Four-photon Rabi model with a Kerr term: can a converged truncation be trusted?

A doublet (σz = ±1, σ₊ = σ₋† = |↑⟩⟨↓|) couples to an untruncated oscillator a. In units of a's quantum,
H = a†a + 0.5σz + 0.025a†²a² + 0.01(a⁴ + a†⁴)(σ₊ + σ₋).
Among the states that H connects to |0,↓⟩ (no quanta), the lowest level seems to settle when a few are kept. Is that plateau the sector's ground energy?

Bounds are rounded outwards (lower ones down, upper ones up). Gaps and percentages come from the printed numbers, and the percentage for the plateau is rounded up.

a⁴σ₊ annihilates |0,↓⟩, and a†⁴σ₊ and a†⁴σ₋ alternately generate |0,↓⟩, |4,↑⟩, |8,↓⟩, |12,↑⟩, |16,↓⟩, …. In this chain d(n) = ⟨n|H|n⟩ and β(n) = ⟨n−1|H|n⟩², counting sites from 0.
|8j,↓⟩: d(2j) = 8j − 0.5 + 0.025(8j)(8j−1) = 1.6j² + 7.8j − 0.5, β(2j) = 0.0001(8j)(8j−1)(8j−2)(8j−3).
|8j+4,↑⟩: d(2j+1) = (8j+4) + 0.5 + 0.025(8j+4)(8j+3) = 1.6j² + 9.4j + 4.8, β(2j+1) = 0.0001(8j+4)(8j+3)(8j+2)(8j+1).
Thus d = −0.5, 4.8, 8.9, 15.8, 21.5, 30, 37.3, 47.4, … and β = 0, 0.0024, 0.168, 1.188, 4.368, 11.628, 25.5024, 49.14, ….

Cut after sites 1, 2, 3, 4, 6 and 8, the chain gives the upper bounds −0.50045279, −0.50045432, −0.50045433, −0.50045433, −0.50045433 and −0.50045433.

Further along, a flat wave of alternating sign has about this energy:
n | (d(n) + d(n+1))/2 | β(n+1) | β(n+2) | mean d minus both √β
2 | 12.35 | 1.188 | 4.368 | 9.17
4 | 25.75 | 11.628 | 25.5024 | 17.3
10 | 85.15 | 325.8024 | 466.992 | 45.5
20 | 248.15 | 4630.8024 | 5596.536 | 105
40 | 814.15 | 69722.4024 | 76845.384 | 273
100 | 4432.15 | 2624562.0024 | 2730458.808 | 1160
200 | 16862.15 | 41474244.0024 | 42307349.448 | 3918
400 | 65722.15 | 659464968.0024 | 666074026.728 | 14234

For any weight q > 0, a link can lower the energy by at most qψ(n)² + (β/q)ψ(n−1)², by a completed square. So H ≥ diag R, with R(n) = d(n) − q(n) − β(n+1)/q(n+1) and q(0) = 0. The weights q(2j) = 0.02(8j)(8j−1) and q(2j+1) = 0.02(8j+4)(8j+3) give
R(2j) = 1.6j² + 7.8j − 0.5 − 0.02(8j)(8j−1) − 0.005(8j+2)(8j+1) = 7.84j − 0.51,
R(2j+1) = 1.6j² + 9.4j + 4.8 − 0.02(8j+4)(8j+3) − 0.005(8j+6)(8j+5) = 7.84j + 4.41.
So the lowest energy is E ≥ R(0) = −0.51.

Now keep up to 4 sites exact. Beyond site 3, R(n) ≥ R(4) = 15.17 ≥ x = −0.50047, so there the pivots of H − x, eliminated inwards by p(n) = d(n) − x − β(n+1)/p(n+1), are at least q(n). From q(4) = 4.8, rounding down:
p(3): 16.30047 − 4.368/4.8 → 15.39047
p(2): 9.40047 − 1.188/15.39047 → 9.32327
p(1): 5.30047 − 0.168/9.32327 → 5.28245
p(0): 0.00047 − 0.0024/5.28245 → 0.00001
All are positive, so E ≥ −0.50047. Each row below is a separate certificate, whose pivots keep more digits than the worked ones. With S = d(0) − E ≈ 4.54e-4:
last site kept | lower (pivots) | upper (chain cut there) | gap/S | time
1 | −0.500466 | −0.500452 | 0.031 | 6 ms
2 | −0.500454401 | −0.500454323 | 1.7e-4 | 6 ms
3 | −0.5004543360 | −0.5004543352 | 1.8e-6 | 6 ms

So the plateau is the lowest level, to within 0.002% of S. The last trial state peaks on site 0, |0,↓⟩, with ⟨a†a⟩ ≈ 3.45e-4 and ⟨σz⟩ ≈ −1.000 (uncertified). The first bound is short by 2103% of S.